Ground-state bootstrap of a double well coupled to three harmonic modes

On the whole of ℝ⁴, with ħ = 1, H = ½(p_x² + p_y² + p_z² + p_w²) + V and
  V = (x² − 1)² + (y − x)² + 2(z − y)² + 0.5(w − x²/2)².
Bound the ground energy E₀ on both sides.

Bounds, including derived ones, are rounded outwards (lower ones down, upper ones up). Widths, growth factors and percentages come from the printed numbers, and keep two significant digits.

Expanded, V = 1.125x⁴ − 0.5x²w − x² − 2xy + 3y² − 4yz + 2z² + 0.5w² + 1. The ground state is invariant under (x, y, z) → (−x, −y, −z). The partial derivatives of V are
  V_x = 4.5x³ − xw − 2x − 2y
  V_y = −2x + 6y − 4z
  V_z = −4y + 4z
  V_w = −0.5x² + w
Stationarity, ⟨[H, O]⟩ = 0, gives
  O = xp_x: ⟨p_x²⟩ = 4.5⟨x⁴⟩ − ⟨x²w⟩ − 2⟨x²⟩ − 2⟨xy⟩
  O = yp_y: ⟨p_y²⟩ = −2⟨xy⟩ + 6⟨y²⟩ − 4⟨yz⟩
  O = zp_z: ⟨p_z²⟩ = −4⟨yz⟩ + 4⟨z²⟩
  O = wp_w: ⟨p_w²⟩ = −0.5⟨x²w⟩ + ⟨w²⟩
  O = p_w: −0.5⟨x²⟩ + ⟨w⟩ = 0
  O = xp_y − yp_x: −4.5⟨x³y⟩ + ⟨xyw⟩ − 2⟨x²⟩ + 8⟨xy⟩ − 4⟨xz⟩ + 2⟨y²⟩ = 0
So E₀ = ⟨ε⟩, with ε = 3.375x⁴ − 1.25x²w − 2x² − 4xy + 6y² − 8yz + 4z² + w² + 1.

Every state has ⟨O†O⟩ ≥ 0, and the ground state also has ⟨O†[H, O]⟩ ≥ 0, as O cannot lower its energy. For O = ∂_x + W, with a polynomial W, these are ⟨P⟩ ≥ 0 and ⟨N⟩ ≥ 0, where
  P = xV_x + W² − W_x, N = ½V_xx − 2WV_x + 0.5|∇W|², and likewise in the other variables.

From below:
  O = ∂_x + 1.2x − 0.7y − 0.3z: P₁ = 4.5x⁴ − x²w − 0.56x² − 3.68xy − 0.72xz + 0.49y² + 0.42yz + 0.09z² − 1.2
  O = ∂_y − 0.7x + 1.9y − 1.1z: P₂ = 0.49x² − 4.66xy + 1.54xz + 9.61y² − 8.18yz + 1.21z² − 1.9
  O = ∂_z − 0.3x − 1.1y + 1.5z: P₃ = 0.09x² + 0.66xy − 0.9xz + 1.21y² − 7.3yz + 6.25z² − 1.5
  O = ∂_w + 0.9w − 0.5x²: P₄ = 0.25x⁴ − 1.4x²w + 1.81w² − 0.9
  ε − 0.5P₁ − 0.5P₂ − 0.5P₃ − 0.5P₄ = x⁴ − 0.05x²w − 2.01x² − 0.16xy + 0.04xz + 0.345y² − 0.47yz + 0.225z² + 0.095w² + 3.75
This equals 2.66 + Σ vᵀGv, where the positive pivots of G's Gaussian elimination show that it is a sum of squares:
  v = (w, x², 1), G = [0.095, −0.025, 0; −0.025, 1, −1.025; 0, −1.025, 1.09], pivots ≈ 0.095, 0.99, 0.032
  v = (z, y, x), G = [0.225, −0.235, 0.02; −0.235, 0.345, −0.08; 0.02, −0.08, 0.04], pivots ≈ 0.23, 0.10, 0.0031
Hence E₀ ≥ 2.66.

Give weight 1 to x and weight 2 to y, z, w and each momentum. Both conditions, for all O up to a total weight, and stationarity, for products of two such O, form a semidefinite program in the moments. Its least and greatest ⟨H⟩ bound E₀, and its duals are checked exactly. The width between the bounds is relative to the zero-point energy, E₀ − min V ≈ 3.61.

constraints | free moments | lower | upper | width | seconds
⟨V⟩ with position moments only | 10 | 0 | none | — | 0.01
weight 2, without ⟨O†[H, O]⟩ ≥ 0 | 8 | 2.88 | none | — | 0.02
weight 2 (10 operators) | 8 | 2.88 | 3.80 | 0.25 | 0.03
weight 3 (18 operators) | 24 | 3.564 | 3.78 | 0.060 | 0.08
weight 4 (54 operators) | 66 | 3.608377 | 3.60863 | 7.0×10⁻⁵ | 0.9
weight 5 (90 operators) | 176 | 3.6084238 | 3.6084281 | 1.2×10⁻⁶ | 9

Trial states give E₀ ≤ 4.09 (Hartree product) and E₀ ≤ 3.6084269 (20 oscillator states a variable). The bootstrap's upper bound passes the first at weight 2.

With constraints left out at weight 4, each bound's distance from the opposite end of the best interval, [3.6084238, 3.6084269], grows by the factor in brackets:

restriction | lower | upper
momenta appear in no product | 3.532 (×1500) | 3.79 (×880)
⟨O†O⟩ only without momenta | 3.00 (×12000) | 3.651 (×210)
⟨O†[H, O]⟩ ≥ 0 only to weight 3, stationarity kept | 3.584 (×490) | 3.78 (×830)
no O of weight 4 acts on x | 3.576 (×650) | 3.78 (×830)
no O of weight 4 acts on y | 3.6067 (×35) | 3.627 (×90)

The same constraints bound other means. The further columns are uncertified.

mean of | certified at weight 4 | a loose optimum at weight 2, without ⟨O†[H, O]⟩ ≥ 0 | Hartree product state
w | [0.26410, 0.26427] | 0.51 | 0.24
x² | [0.52821, 0.52854] | 1.03 | 0.48
y² | [0.56709, 0.56755] | 1.00 | 0.37
z² | [0.63500, 0.63547] | 1.06 | 0.42
w² | [0.58538, 0.58547] | 0.76 | 0.56
xy | [0.32031, 0.32072] | 0.78 | 0.17
z²w² | [0.38922, 0.38956] | not fixed | 0.23
y²w² | [0.35152, 0.35185] | not fixed | 0.21
x⁴ | [0.61673, 0.61725] | 1.06 | 0.51

The covariance of x and y is in [0.32031, 0.32072], so they are correlated. O = x + 0.96y + z + 0.12xw − 0.14x³ has zero mean, ⟨O[H, O]⟩ ≤ 1.3237 and ⟨O²⟩ ≥ 3.4682, so E₁ − E₀ ≤ 0.382 (diagonalization gives 0.372). A Gaussian with variances 0.33, 0.2, 0.25 and 0.5, centred at (0, 0, 0, 0.17), gives E₀ ≤ 4.128, above the best upper bound by 14% of the zero-point energy.